A moment hierarchy for spins 1/2 on a polyhedron of 26 triangles and 3 quadrilaterals

All 18 sites have spin s = 1/2. H = Σ J Sᵢ·Sⱼ over 45 bonds:
J = 1 on the path 1–2–…–18, 1–3, 1–12, 1–18, 2–4, 2–5, 2–18, 3–7, 3–12, 4–7, 5–9, 5–15, 5–18, 6–8, 6–9, 7–11, 7–12, 8–10, 8–11, 9–15, 10–15, 11–13, 11–14, 12–17, 13–16, 13–17, 14–16, 15–18, 16–18
It has 262,144 states and 12 site symmetries. Enclose its ground-state energy E₀.

Bounds are rounded outwards (lower ones down, upper ones up). Gaps and percentages come from the printed bounds.

Luttinger–Tisza. As a matrix, J + diag(μ) ⪰ 0 for μ = 1.91 on {1,4,6,10,14,17}, 1.79 on {2,3,8,9,13,16} and 3.1 on {5,7,11,12,15,18}. Then H + ½Σ μSᵢ² is a sum of squares, and E₀ ≥ −½Σ μ s(s+1) = −½(6×1.91×0.75 + 6×1.79×0.75 + 6×3.1×0.75) ≥ −15.3000. With s² instead, unentangled states have ⟨H⟩ ≥ −5.1000.

Or split H into solvable pieces and their symmetry images, and add up the minima. S(A) sums the spins on the sites A:
  0.5 S₅·S(2,4,6,9,15,18) ≥ −0.5×(1/2)×(3 + 1) = −1 [6 images]
  0.25 S(1,2,3)² ≥ 0.25×(1/2)×(3/2) = 0.1875; likewise S(2,3,4)², S(6,8,9)², S(8,9,10)², S(13,14,16)² and S(13,16,17)²
  0.25 S(1,2,18)² ≥ 0.25×(1/2)×(3/2) = 0.1875 [12 images]
Pairs in several pieces get their full J: 2×0.5 = 1 on 1–2, 1–12, 2–3, 2–5, 5–15 (and pairs equivalent by symmetry). Subtract the squares' s(s+1) terms, 13.5×0.75 = 10.125. So E₀ ≥ −6×1 + 6×0.1875 + 12×0.1875 − 10.125 = −12.75. Luttinger–Tisza's optimum would make 0.5 S₅·S(2,4,6,9,15,18) ≈ −1.16, below its minimum.

Singlets on 1–18, 2–4, 3–7, 5–15, 6–9, 8–10, 11–14, 12–17, 13–16 give E₀ ≤ −9×0.75 = −6.75.

Matrix-product states of spin 0 keeping 10, 30, 100 and 126 multiplets (2 s) certify E₀ ≤ −9.2542, −9.3246, −9.3301 and −9.3301. From below, minimize ⟨H⟩ over moments that obey ⟨O†O⟩ ≥ 0 for O in a growing span of operators, and two commutator conditions that any ground state meets. Quadratics are Sᵢ·Sⱼ, Sᵢ×Sⱼ and the symmetric traceless tensors SᵢᵃSⱼᵇ. Gaps are relative to the best trial energy, −9.3301:
  the identity and the 18 spins, which is Luttinger–Tisza with the best μ (20 moments, <0.1 s): E₀ ≥ −15.2824, gap 64%
  + quadratics on the 45 bonds (241 moments, 0.2 s): E₀ ≥ −10.0629, gap 7.9%
  + quadratics on 114 pairs within distance 2 (815 moments, 2 s): E₀ ≥ −9.9054, gap 6.2%
  + quadratics on all 153 pairs (854 moments, 3 s): E₀ ≥ −9.8135, gap 5.2%
  + ⟨[H, Sᵢ·Sⱼ×Sₖ]⟩ = 0 (854 moments, 3 s): E₀ ≥ −9.7912, gap 4.9%
  + ⟨[O†, [H, O]]⟩ ≥ 0 (854 moments, 12 s): E₀ ≥ −9.7023, gap 4.0%
So −0.53902 ≤ E₀/18 ≤ −0.51833. Entanglement gains at least −5.1 + 9.3301 = 4.2301, and the enclosure's width, 0.3722, is 8.8% of that.

The quadratics gain 5.4689 in reaching −9.8135. That bound falls to −9.9610 (3% of the gain lost) without Sᵢ·Sⱼ, falls to −9.9626 (3% of the gain lost) without Sᵢ×Sⱼ and falls to −9.8377 (under 1% of the gain lost) without the tensors.

Uncertified mean ⟨Sᵢ·Sⱼ⟩ in the last relaxation (trial state in brackets), for 66 of the 153 pairs:
  distance 1: −0.132 (−0.026) on 12 pairs like 1–2, −0.360 (−0.427) on 12 pairs like 1–12, −0.423 (−0.642) on 3 pairs like 2–3, −0.140 (−0.109) on 12 pairs like 2–5, −0.142 (−0.112) on 6 pairs like 5–15
  distance 2: 0.003 (−0.086) on 3 pairs like 1–4, 0.086 (0.082) on 12 pairs like 1–5
  distance 3: −0.091 (−0.101) on 6 pairs like 1–6
The pieces' gap of 37% arises as the trial state's unrounded correlations give 0.5 S₅·S(2,4,6,9,15,18) ≈ −0.65 against −1, 0.25 S(1,2,3)² ≈ 0.22 against 0.1875 and 0.25 S(1,2,18)² ≈ 0.28 against 0.1875.

With ⟨H⟩ at most the trial energy, quadratics and commutators certify that in any ground state ⟨Sᵢ·Sⱼ⟩, averaged over the 12 pairs like 1–2, is in [−0.337, −0.001], out of [−0.75, 0.25]. Likewise S(S+1) ≤ 2.4, so the total spin is at most 1.